3-state Potts model on the honeycomb lattice, with J₁, J₂, J₃, J₄ and J₅

The infinite honeycomb lattice consists of the integer points (x, y) with x − y not divisible by 3, with metric R² = x² + xy + y². Each site has one of 3 colours s, and H = Σ J δ(sᵢ, sⱼ), counting each pair once, with couplings labelled by symmetry class.

class | R² | example | pairs per site
1 | 1 | (1,0) to (0,1) | 3/2
2 | 3 | (2,0) to (0,1) | 3
3 | 4 | (−1,0) to (1,0) | 3/2
4 | 7 | (−2,0) to (0,1) | 3
5 | 9 | (−2,0) to (1,0) | 3

Bound the ground-state energy per site, E₀, for (J₁, J₂, J₃, J₄, J₅) = (3, −1, −1, 1, 1), (4, 2, −2, 1, 2), (5, 4, 4, −1, 1), (6, 4, 1, 2, 1), (3, −1, 1, 1, 1) and (20, 9, 13, 9, 4).

With spatial averages P = ⟨δ(sᵢ, sⱼ)⟩, the energy per site is E = (3/2)J₁P₁ + 3J₂P₂ + (3/2)J₃P₃ + 3J₄P₄ + 3J₅P₅. An inequality that holds in every state of a small cluster can be averaged over all the cluster's symmetry images. That makes it a linear constraint on these moments in any configuration, periodic or not. Below, a, b, c, … are the values on a cluster's sites, in order, and brackets give the classes of their pairs. Each step adds a constraint that the last optimum violates, and minimizes E again. The steps were picked from a wider search, with the final certificate known.

For (3, −1, −1, 1, 1), E = (9/2)P₁ − 3P₂ − (3/2)P₃ + 3P₄ + 3P₅. Term by term, E ≥ −9/2 at the moments (P₁, P₂, P₃, P₄, P₅) = (0, 1, 1, 0, 0).
On the triangle a (−1,0), b (2,0), c (0,1) [ac, bc in class 2; ab in 5], weights 1, 1, −1 give ⟨Σ N²⟩ = 3 − 4P₂ + 2P₅ ≥ 1, or L₁ = 1 − 2P₂ + P₅ ≥ 0. Here N is the total weight of the sites of one colour, and 3 integers with a given sum have the least Σ N² when as equal as possible. It was −1 at the last optimum; now linear programming gives E ≥ −3 at (0, 1/2, 1, 0, 0).
On the right triangle a (−1,0), b (1,0), c (0,1) [bc in 1; ac in 2; ab in 3], weights −1, 1, 1 give ⟨Σ N²⟩ = 3 + 2P₁ − 2P₂ − 2P₃ ≥ 1, or L₂ = 1 + P₁ − P₂ − P₃ ≥ 0. It was −1/2; now E ≥ −9/4 at (0, 1/2, 1/2, 0, 0).
On a (1,0), b (0,1), c (3,1), d (0,2) [ab, bd in 1; ad in 2; ac, cd in 4; bc in 5], unit weights give ⟨Σ N²⟩ = 4 + 4P₁ + 2P₂ + 4P₄ + 2P₅ ≥ 4+1+1, or L₃ = −1 + 2P₁ + P₂ + 2P₄ + P₅ ≥ 0. It was −1/2; now E ≥ −3/2 at (0, 2/3, 1/3, 0, 1/3).
On a (0,−1), b (−2,0), c (1,0), d (0,1) [cd in 1; ab, ac in 2; ad in 3; bd in 4; bc in 5], weights −1, 1, 1, 1 give ⟨Σ N²⟩ = 4 + 2P₁ − 4P₂ − 2P₃ + 2P₄ + 2P₅ ≥ 1+1, or L₄ = 1 + P₁ − 2P₂ − P₃ + P₄ + P₅ ≥ 0. It was −1/3; now E ≥ −9/8 at (0, 1/2, 1/4, 1/4, 0).
On a (0,1), b (3,1), c (0,2), d (0,4) [ac in 1; cd in 3; bc in 4; ab, ad, bd in 5], unit weights give ⟨Σ N²⟩ = 4 + 2P₁ + 2P₃ + 2P₄ + 6P₅ ≥ 4+1+1, or L₅ = −1 + P₁ + P₃ + P₄ + 3P₅ ≥ 0. It was −1/2; now E ≥ −1 at (0, 2/3, 0, 0, 1/3).
The certificate is E + 1 = (1/2)L₃ + (7/4)L₄ + (1/4)L₅ + (3/2)P₁, in which no term is negative. From above, a search of periodic cells suggests colour 1 at (0,−1), (2,0), (4,0), (0,1), (5,1), (1,2); colour 2 at (−1,0), (1,0), (2,1), (0,2), (0,4), (1,5); otherwise colour 3, with periods (3,3), (−3,6) (18-site 3×3 cell). Per cell 0 of 27, 18 of 54, 18 of 27, 18 of 54 and 0 of 54 pairs are alike, and the moments are (0, 1/3, 2/3, 1/3, 0), so E₀ = −1.
Relative to the ordering energy (a uniformly random configuration’s energy minus this one’s), 2 + 1 = 3, the gap went 117%, 67%, 42%, 17%, 4.2%, 0, and dropping one constraint reopens it to 17% (L₃), 17% (L₄) or 4.2% (L₅). The simpler choice of colour 1 where x − y ≡ 1, 4, 11, 14 mod 21; colour 2 for 2, 5, 8, 17, 20; otherwise colour 3 (14-site cell) has moments (0, 17/21, 0, 0, 13/21), so the certificate's nonzero terms are L₃ = 3/7 and L₅ = 6/7, and it lies (1/2)·(3/7) + (1/4)·(6/7) = 3/7 above the lower bound.

For (4, 2, −2, 1, 2), E = 6P₁ + 6P₂ − 3P₃ + 3P₄ + 6P₅. With L₁ to L₅, E ≥ −3/2 at (0, 0, 1, 1/2, 0).
On the centred triangle a (−1,0), b (2,0), c (0,1), d (−1,3) [ac, bc, cd in 2; ab, ad, bd in 5], unit weights give ⟨Σ N²⟩ = 4 + 6P₂ + 6P₅ ≥ 4+1+1, or L₆ = −1 + 3P₂ + 3P₅ ≥ 0. It was −1; now E ≥ 0 at (0, 0, 1, 1/3, 1/3).
On (−1,0), (1,0), (2,0) [bc in 1; ab in 3; ac in 5], weights −1, 1, 1 give ⟨Σ N²⟩ = 3 + 2P₁ − 2P₃ − 2P₅ ≥ 1, or L₇ = 1 + P₁ − P₃ − P₅ ≥ 0. It was −1/3; now E ≥ 1/2 at (0, 1/6, 5/6, 1/3, 1/6).
The certificate is E − 1/2 = (3/2)L₂ + (3/2)L₃ + 2L₆ + (3/2)L₇. Take colour 1 at (0,1), (2,1); colour 2 at (1,0), (1,2); otherwise colour 3, with periods (2,2), (−2,4) (8-site 2×2 cell). Per cell 2 of 12, 4 of 24, 12 of 12, 4 of 24 and 4 of 24 pairs are alike, and the moments are (1/6, 1/6, 1, 1/6, 1/6), so E₀ = 1/2.
Relative to the ordering energy, 6 − 1/2 = 11/2, the gap went 36%, 9.1%, 0, and dropping one constraint reopens it to 4.5% (L₂), 18% (L₃), 36% (L₆) or 9.1% (L₇). The simpler choice of colour 1 where x − y ≡ 1, 8 mod 9; colour 2 for 2, 4; otherwise colour 3 (6-site cell) has moments (1/3, 1/3, 2/3, 0, 0), so the certificate's nonzero terms are L₂ = 1/3 and L₇ = 2/3, and it lies (3/2)·(1/3) + (3/2)·(2/3) = 3/2 above the lower bound.

For (5, 4, 4, −1, 1), E = (15/2)P₁ + 12P₂ + 6P₃ − 3P₄ + 3P₅. With L₁ to L₇, E ≥ −2 at (0, 0, 0, 1, 1/3).
On (1,0), (3,1), (0,2) [ac in 2; ab, bc in 4], weights 1, −1, 1 give ⟨Σ N²⟩ = 3 + 2P₂ − 4P₄ ≥ 1, or L₈ = 1 + P₂ − 2P₄ ≥ 0. It was −1; now E ≥ −1/2 at (0, 0, 0, 1/2, 1/3).
On the rectangle a (0,−1), b (−1,0), c (1,0), d (0,1) [ab, cd in 1; ac, bd in 2; ad, bc in 3], unit weights give ⟨Σ N²⟩ = 4 + 4P₁ + 4P₂ + 4P₃ ≥ 4+1+1, or L₉ = −1 + 2P₁ + 2P₂ + 2P₃ ≥ 0. It was −1; now E ≥ 5/2 at (0, 0, 1/2, 1/2, 1/3).
On the centred triangle a (1,−1), b (1,0), c (2,0), d (0,1) [ab, bc, bd in 1; ac, ad, cd in 2], unit weights give ⟨Σ N²⟩ = 4 + 6P₁ + 6P₂ ≥ 4+1+1, or L₁₀ = −1 + 3P₁ + 3P₂ ≥ 0. It was −1; now E ≥ 3 at (1/21, 2/7, 1/6, 9/14, 1/21).
On a (1,0), b (2,0), c (0,1), d (2,1), e (0,2) [ab, ac, bd, ce in 1; ad, ae, bc, de in 2; be, cd in 3], unit weights give ⟨Σ N²⟩ = 5 + 8P₁ + 8P₂ + 4P₃ ≥ 4+4+1, or L₁₁ = −1 + 2P₁ + 2P₂ + P₃ ≥ 0. It was −1/6; now E ≥ 13/4 at (3/14, 2/7, 0, 9/14, 1/21).
The certificate is E − 13/4 = L₆ + (3/2)L₈ + (15/4)L₁₁ + (9/4)P₃. Take colour 1 where 4x − 7y ≡ 1, 2, 5, 11, 22, 28, 31, 32 mod 36; colour 2 for 10, 16, 19, 20, 25, 26, 29, 35; otherwise colour 3 (24-site cell). Per cell 12 of 36, 12 of 72, 0 of 36, 42 of 72 and 12 of 72 pairs are alike, and the moments are (1/3, 1/6, 0, 7/12, 1/6), so E₀ = 13/4.
Relative to the ordering energy, 17/2 − 13/4 = 21/4, the gap went 100%, 71%, 14%, 4.8%, 0, and dropping one constraint reopens it to 19% (L₆), 29% (L₈) or 4.8% (L₁₁). The simpler choice of colour 1 where 4x − y ≡ 1, 8, 10, 17 mod 18; colour 2 for 2, 7, 13, 14; otherwise colour 3 (12-site cell) has moments (2/9, 2/9, 1/9, 11/18, 1/9), so the certificate's nonzero term is P₃ = 1/9, and it lies (9/4)·(1/9) = 1/4 above the lower bound.

For (6, 4, 1, 2, 1), E = 9P₁ + 12P₂ + (3/2)P₃ + 6P₄ + 3P₅. With L₁ to L₁₁, E ≥ 9/2 at (1/3, 0, 1/3, 0, 1/3).
On a (0,−1), b (1,0), c (2,0), d (−1,1) [bc in 1; ab, ad, bd in 2; ac, cd in 4], unit weights give ⟨Σ N²⟩ = 4 + 2P₁ + 6P₂ + 4P₄ ≥ 4+1+1, or L₁₂ = −1 + P₁ + 3P₂ + 2P₄ ≥ 0. It was −2/3; now E ≥ 11/2 at (1/6, 1/6, 1/3, 1/6, 1/6).
On a (−1,0), b (1,0), c (2,0), d (−1,1), e (0,1) [ad, bc, be, de in 1; ae, bd, ce in 2; ab in 3; cd in 4; ac in 5], unit weights give ⟨Σ N²⟩ = 5 + 8P₁ + 6P₂ + 2P₃ + 2P₄ + 2P₅ ≥ 4+4+1, or L₁₃ = −2 + 4P₁ + 3P₂ + P₃ + P₄ + P₅ ≥ 0. It was −1/6; now E ≥ 23/4 at (1/6, 1/6, 1/2, 1/6, 1/6).
On a (0,−1), b (1,−1), c (3,−1), d (1,0), e (2,0), f (0,1), g (0,2) [ab, bd, ce, de, df, fg in 1; ad, be, bf, cd, dg, ef in 2; af, bc, eg in 3; ae, bg, cf in 4; ac, ag, cg in 5], unit weights give ⟨Σ N²⟩ = 7 + 12P₁ + 12P₂ + 6P₃ + 6P₄ + 6P₅ ≥ 9+4+4, or L₁₄ = −5 + 6P₁ + 6P₂ + 3P₃ + 3P₄ + 3P₅ ≥ 0. It was −1/2; now E ≥ 6 at (1/6, 1/6, 2/3, 1/6, 1/6).
On a (0,−1), b (1,−1), c (−1,0), d (1,0), e (2,0), f (−1,1), g (0,1), k (0,2) [ab, ac, bd, cf, de, dg, fg, gk in 1; ad, af, bc, be, bg, cg, df, dk, eg, fk in 2; ag, bf, cd, ek in 3; ae, bk, ck, ef in 4; ak, ce in 5], unit weights give ⟨Σ N²⟩ = 8 + 16P₁ + 20P₂ + 8P₃ + 8P₄ + 4P₅ ≥ 9+9+4, or L₁₅ = −7 + 8P₁ + 10P₂ + 4P₃ + 4P₄ + 2P₅ ≥ 0. It was −1/3; now E ≥ 49/8 at (1/6, 1/6, 3/4, 1/6, 1/6).
The certificate is E − 49/8 = (9/8)L₃ + (3/8)L₆ + (7/8)L₁₀ + (9/8)L₁₂ + (3/8)L₁₅. Take colour 1 at (0,1), (2,1); colour 2 at (1,0), (0,2), (1,2); otherwise colour 3, with periods (2,2), (−2,4) (8-site 2×2 cell). Per cell 2 of 12, 4 of 24, 9 of 12, 4 of 24 and 4 of 24 pairs are alike, which matches the optimum, so E₀ = 49/8.
Relative to the ordering energy, 21/2 − 49/8 = 35/8, the gap went 37%, 14%, 8.6%, 2.9%, 0, and dropping one constraint reopens it to 7.1% (L₃), 5.7% (L₆), 6.7% (L₁₀), 17% (L₁₂) or 2.9% (L₁₅). In this structure (0,4) and its periodic copies can each change at no cost, and no two share a term, so the residual entropy is at least (1/8) ln 2 per site.

For (3, −1, 1, 1, 1), E = (9/2)P₁ − 3P₂ + (3/2)P₃ + 3P₄ + 3P₅. With L₁ to L₁₅, E ≥ −1 at (0, 2/3, 0, 0, 1/3).
On a (0,−2), b (−2,0), c (1,0), d (0,1) [cd in 1; ab in 3; ac, bd in 4; ad, bc in 5], unit weights give ⟨Σ N²⟩ = 4 + 2P₁ + 2P₃ + 4P₄ + 4P₅ ≥ 4+1+1, or L₁₆ = −1 + P₁ + P₃ + 2P₄ + 2P₅ ≥ 0. It was −1/3; now E ≥ −3/4 at (0, 3/4, 0, 0, 1/2).
On a (−1,0), b (1,0), c (2,0), d (−1,1), e (0,2), f (−1,3), with [ab] for δ(a, b), add these lines, whose means follow the arrows:
  2([ad] + [bc] + [ef]) → 6P₁
  [bd] + [be] + [de] → 3P₂
  2([ab] + [ce] + [df]) → 6P₃
  2([ae] + [bf] + [cd]) → 6P₄
  [ac] + [af] + [cf] → 3P₅
Over 3⁶ states the least sum is 4, so L₁₇ = −4 + 6P₁ + 3P₂ + 6P₃ + 6P₄ + 3P₅ ≥ 0. It was −1/4; now E ≥ −2/3 at (0, 7/9, 0, 0, 5/9).
The certificate is E + 2/3 = (3/2)L₁ + (1/2)L₄ + (1/3)L₁₇ + 2P₁ + (1/2)P₄. Take colour 1 where x − y ≡ 1, 4, 7, 14, 17, 20 mod 27; colour 2 for 2, 10, 13, 16, 23, 26; otherwise colour 3 (18-site cell). Per cell 0 of 27, 42 of 54, 0 of 27, 0 of 54 and 30 of 54 pairs are alike, which matches the optimum, so E₀ = −2/3.
Relative to the ordering energy, 3 + 2/3 = 11/3, the gap went 9.1%, 2.3%, 0, and dropping one constraint reopens it to 2.3% (L₁), 0.91% (L₄) or 2.3% (L₁₇). For general couplings the multipliers are (3J₃ − 6J₂ − 6J₅)/2 on L₁, (4J₂ − 3J₃ + 8J₅)/2 on L₄, (J₂ + 2J₅)/3 on L₁₇, (3J₁ − 8J₂ + 3J₃ − 16J₅)/2 on P₁ and (3J₃ + 6J₄ − 8J₂ − 16J₅)/2 on P₄. Varying J₂ alone, the proof holds for −5/4 ≤ J₂ ≤ −7/8.

For (20, 9, 13, 9, 4), E = 30P₁ + 27P₂ + (39/2)P₃ + 27P₄ + 12P₅. With L₁ to L₁₇, E ≥ 373/16 at (1/24, 25/48, 1/6, 0, 19/48).
On a (0,−1), b (1,−1), c (−2,0), d (−1,0), e (1,0), f (0,1), g (−2,2), k (0,2), add:
  2([ab] + [ad] + [be] + [ef]) + [cd] + [fk] → 10P₁
  2([dg] + [fg]) + [ac] + [ae] + [bd] + [bf] + [df] + [ek] → 10P₂
  3([cg] + [gk]) + 2([af] + [de]) → 10P₃
  4([ag] + [eg]) + 3([cf] + [dk]) + 2([bc] + [bk]) → 18P₄
  2([ak] + [bg] + [ce]) → 6P₅
Over 3⁸ states the least sum is 10, so L₁₈ = −5 + 5P₁ + 5P₂ + 5P₃ + 9P₄ + 3P₅ ≥ 0. It was −1/6; now E ≥ 563/24 at (0, 13/24, 1/6, 1/36, 29/72).
On a (0,−2), b (2,−2), c (0,−1), d (1,−1), e (−2,0), f (−1,0), g (1,0), k (2,0), l (−1,1), m (0,1), o (−2,2), p (0,2), add:
  18([cd] + [cf] + [dg] + [fl] + [gm] + [lm]) + 6([ac] + [bd] + [ef] + [gk] + [lo] + [mp]) → 144P₁
  12([cg] + [cl] + [df] + [dm] + [fm] + [gl]) + 6([ad] + [af] + [bc] + [bg] + [ce] + [dk] + [el] + [fo] + [gp] + [km] + [lp] + [mo]) → 144P₂
  18([cm] + [dl] + [fg]) + 13([ab] + [ae] + [bk] + [eo] + [kp] + [op]) → 132P₃
  18([ag] + [al] + [bf] + [bm] + [ck] + [co] + [de] + [dp] + [em] + [fp] + [go] + [kl]) → 216P₄
  18([am] + [bl] + [cp] + [do] + [eg] + [fk]) → 108P₅
Over 3¹² states the least sum is 150, so L₁₉ = −25 + 24P₁ + 24P₂ + 22P₃ + 36P₄ + 18P₅ ≥ 0. It was −1/12; now E ≥ 1127/48 at (0, 13/24, 9/56, 13/504, 211/504).
On a cluster of 12 sites, optimized weights (not listed), checked on all 3¹² states, give L₂₀ = −31 + 48P₁ + 30P₂ + 28P₃ + 36P₄ + 18P₅ ≥ 0. It was −25/14; now E ≥ 24 at (3/38, 9/19, 4/19, 0, 15/38).
The certificate is E − 24 = (9/8)L₁₅ + L₁₈ + (1/12)L₁₉ + (7/24)L₂₀. Take colour 1 at (1,0), (0,1); colour 2 at (2,0), (3,1), (1,2); otherwise colour 3, with periods (2,2), (−2,4) (8-site 2×2 cell). Per cell 1 of 12, 12 of 24, 0 of 12, 2 of 24 and 12 of 24 pairs are alike, and the moments are (1/12, 1/2, 0, 1/12, 1/2), so 24 ≤ E₀ ≤ 97/4. The gap, 1/6 + (1/12)·1 = 1/4, comes from L₁₈ = 1/6 and L₁₉ = 1. The search did not close it.
Relative to the ordering energy, 77/2 − 97/4 = 57/4, the gap went 6.6%, 5.6%, 5.4%, 1.8%, and dropping one constraint widens it to 9.2% (L₁₅), 3.1% (L₁₈), 2.1% (L₁₉) or 5.4% (L₂₀). The simpler choice of colour 1 where x − y ≡ 1 mod 6; colour 2 for 4; otherwise colour 3 (4-site cell) has moments (0, 2/3, 0, 0, 2/3), so the certificate's nonzero terms are L₁₅ = 1, L₁₈ = 1/3, L₁₉ = 3 and L₂₀ = 1, and it lies (9/8)·1 + 1/3 + (1/12)·3 + (7/24)·1 = 2 above the lower bound.

The searches whose results were kept took 2 s.